Casimir bounds for Fe₇ as a sulfide-bridged trigonal prism with one end capped

All 7 sites are Fe²⁺ (s = 2). H = Σ J Sᵢ·Sⱼ over 12 bonds (model values, cm⁻¹):
J = 150 on 2–3, 2–4, 2–5, 3–4, 3–6, 4–7, 5–6, 5–7, 6–7
J = 50 on 1–2, 1–3, 1–4
Bound E₀, the lowest of its 78,125 energies, by splitting H into solvable pieces.

Bounds are rounded outwards (lower ones down, upper ones up). Gaps, the slack and its shares come from the printed numbers.

If H is a sum of pieces, E₀ is at least the sum of their lowest eigenvalues. S(A) sums the spins on the sites A, so S(A)² = Σ s(s+1) + 2Σ Sᵢ·Sⱼ. Two such spins of sizes a and b, coupled to c (written a ⊗ b → c), have S(A)·S(B) = [c(c+1) − a(a+1) − b(b+1)]/2. Images are under the 6 symmetries generated by (3 4)(6 7) and (2 3)(5 6).

Minimizing each bond, E₀ ≥ −3×50×2×(2 + 1) − 9×150×2×(2 + 1) = −9000. That would need S₂·S(1,3,4,5) = −4×6 = −24, below its minimum −18.

A star is a site with some of its neighbours. A linear program shares the couplings among stars:
  50 S₂·S(1,3,4,5) ≥ −50×2×(8 + 1) = −900; likewise S₃·S(1,2,4,6) and S₄·S(1,2,3,7)
  25 S₂·S(3,4,5) ≥ −25×2×(6 + 1) = −350; likewise S₃·S(2,4,6) and S₄·S(2,3,7)
  75 S₅·S(2,6,7) ≥ −75×2×(6 + 1) = −1050; likewise S₆·S(3,5,7) and S₇·S(4,5,6)
Pairs in several pieces get their full J: 2×50 + 2×25 = 150 on 2–3; 75 + 50 + 25 = 150 on 2–5; 2×75 = 150 on 5–6 (and pairs equivalent by symmetry). So E₀ ≥ −3×900 − 3×350 − 3×1050 = −6900. No weights do better: ⟨Sᵢ·Sⱼ⟩ = −4 on 1–2, 1–3, 1–4, 2–3, 2–4, 3–4, 5–6, 5–7, 6–7; −6 on 2–5, 3–6, 4–7 obeys all such inequalities at this energy. But it makes S(1,2,3,4)² = 24 + 2×(−6×4) = −24, below its minimum 0.

Adding triangles and tetrahedra:
  25 S(1,2,3,4)² ≥ 0
  50 S(2,3,4)² ≥ 0
  75 S(5,6,7)² ≥ 0
  150 S₂·S₅ ≥ −150×2×(2 + 1) = −900; likewise S₃·S₆ and S₄·S₇
Pairs in several pieces get their full J: 100 + 50 = 150 on 2–3 (and pairs equivalent by symmetry). Subtract the squares' s(s+1) terms, 475×6 = 2850. So E₀ ≥ −3×900 − 2850 = −5550. Bicliques such as S(1,2)·S(3,4) gain nothing.

S(A)², S(B)² and S(A)·S(B) commute, so mixed pieces are solvable too, bonded or not:
  22 S₂·S(1,3,4,5) + 4.25 S(1,3,4,5)² is least at 2 ⊗ 5 → 3: 22×(−12) + 4.25×30 = −136.5 [3 images]
  28 S₂·S(3,4,5) + 5.75 S(3,4,5)² is least at 2 ⊗ 4 → 2: 28×(−10) + 5.75×20 = −165 [3 images]
  −8.5 S₅·S(1,3,4) + 2.75 S(1,3,4)² is least at 2 ⊗ 3 → 5: −8.5×6 + 2.75×12 = −18 [3 images]
  62.5 S₅·S(2,6,7) + 12.5 S(2,6,7)² is least at 2 ⊗ 5 → 3: 62.5×(−12) + 12.5×30 = −375 [3 images]
  −36.5 S₅·S(3,4) + 12.25 S(3,4)² is least at 2 ⊗ 2 → 4: −36.5×4 + 12.25×6 = −72.5 [3 images]
  37.5 S₂·S₅ ≥ −37.5×2×(2 + 1) = −225; likewise S₃·S₆ and S₄·S₇
Pairs in several pieces get their full J: 22 + 2×8.5 + 2×5.5 = 50 on 1–2; 8.5 − 8.5 = 0 on 1–5; 2×28 + 24.5 + 2×22 + 11.5 + 8.5 + 5.5 = 150 on 2–3; 62.5 + 37.5 + 28 + 22 = 150 on 2–5; 25 + 11.5 + 8.5 − 8.5 − 36.5 = 0 on 2–6; 2×62.5 + 25 = 150 on 5–6 (and pairs equivalent by symmetry). Subtract the squares' s(s+1) terms, 313.5×6 = 1881. So E₀ ≥ −3×136.5 − 3×165 − 3×18 − 3×375 − 3×72.5 − 3×225 − 1881 = −4857.

Any state's mean energy bounds E₀ from above. A collinear state with 3, 4, 5 down frustrates 1–2, 3–4, 6–7 and gives −7×600 − 2×200 + 200 + 2×600 = −3200. In a coupled state Sᵢ acts as gᵢS(A) (projection theorem), with g = 1 at first. Joining A to B adds the energy K times the product S(A)·S(B), where K = Σ J gᵢgⱼ over the bonds between them:
  Align S(4,5) to 4: g = 1/2.
  S₂ with S(4,5), 2 ⊗ 4 → 2: product (6 − 6 − 20)/2 = −10, K = 2×150×(1/2) = 150, energy −1500; g scales by (6 − 10)/6 = −2/3 and 5/3.
  S(2,4,5) with S₇, 2 ⊗ 2 → 1: product (2 − 6 − 6)/2 = −5, K = 2×150×(5/6) = 250, energy −1250; g scales by 1/2 and 1/2.
  S(2,4,5,7) with S₃, 1 ⊗ 2 → 3: product (12 − 2 − 6)/2 = 2, K = 150×(−1/3) + 150×(5/12) = 12.5, energy 25; g scales by (2 + 2)/12 = 1/3 and 2/3.
  S(2,3,4,5,7) with S₆, 3 ⊗ 2 → 1: product (2 − 12 − 6)/2 = −8, K = 150×(2/3) + 150×(5/36) + 150×(1/6) = 875/6, energy −3500/3; g scales by (12 − 8)/2 = 2 and −1.
  S₁ with S(2…7), 2 ⊗ 1 → 1: product (2 − 6 − 2)/2 = −3, K = 50×(−2/9) + 50×(4/3) + 50×(5/18) = 625/9, energy −625/3.
So E₀ ≤ −1500 − 1250 + 25 − 3500/3 − 625/3 = −4100, with S = 1.

method | certified E₀ | relative gap to −4542.8
12 bonds | ≥ −9000.0 | 98.1%
+ 49 stars | ≥ −6900.0 | 52%
+ 6 triangles and tetrahedra | ≥ −5550.0 | 22%
+ 6 bicliques | ≥ −5550.0 | 22%
18 pieces as above | ≥ −4857.0 | 6.9%
best mixed pieces found (<0.1 s) | ≥ −4853.6 | 6.8%
SDP, ⟨O†O⟩ ≥ 0 for O linear in the spins (6 moments, <0.1 s) | ≥ −5440.0 | 20%
SDP, O quadratic (56 moments, <0.1 s) | ≥ −4654.3 | 2.5%
collinear | ≤ −3200.0 | 30%
coupled | ≤ −4100.0 | 9.7%
diagonalization (blocks ≤ 1260, 2 s) | −4542.9 to −4542.8 | 0

Uncertified ⟨Sᵢ·Sⱼ⟩, averaged over images, in the ground state (coupled state in brackets): −0.33 (−1.39) on 1–2, −2.44 (−1.61) on 2–3, −5.11 (−4.83) on 2–5, −2.44 (−2.20) on 5–6. The last split's slack, −4542.8 + 4857 = 314.2, divides among its pieces by how far their means in that state (from unrounded correlations) exceed their minima:
piece | mean | minimum | share with images
37.5 S₂·S₅ | −191.7 | −225 | 32%
22 S₂·S(1,3,4,5) + 4.25 S(1,3,4,5)² | −114.6 | −136.5 | 21%
62.5 S₅·S(2,6,7) + 12.5 S(2,6,7)² | −360 | −375 | 14%
−8.5 S₅·S(1,3,4) + 2.75 S(1,3,4)² | −4 | −18 | 13%
−36.5 S₅·S(3,4) + 12.25 S(3,4)² | −58.6 | −72.5 | 13%
28 S₂·S(3,4,5) + 5.75 S(3,4,5)² | −158.1 | −165 | 7%

Diagonalization finds S = 2 for the ground state, not the coupled state's 1. It puts other total spins, led by 1, above −4466.7, so at least 76.1 cm⁻¹ higher.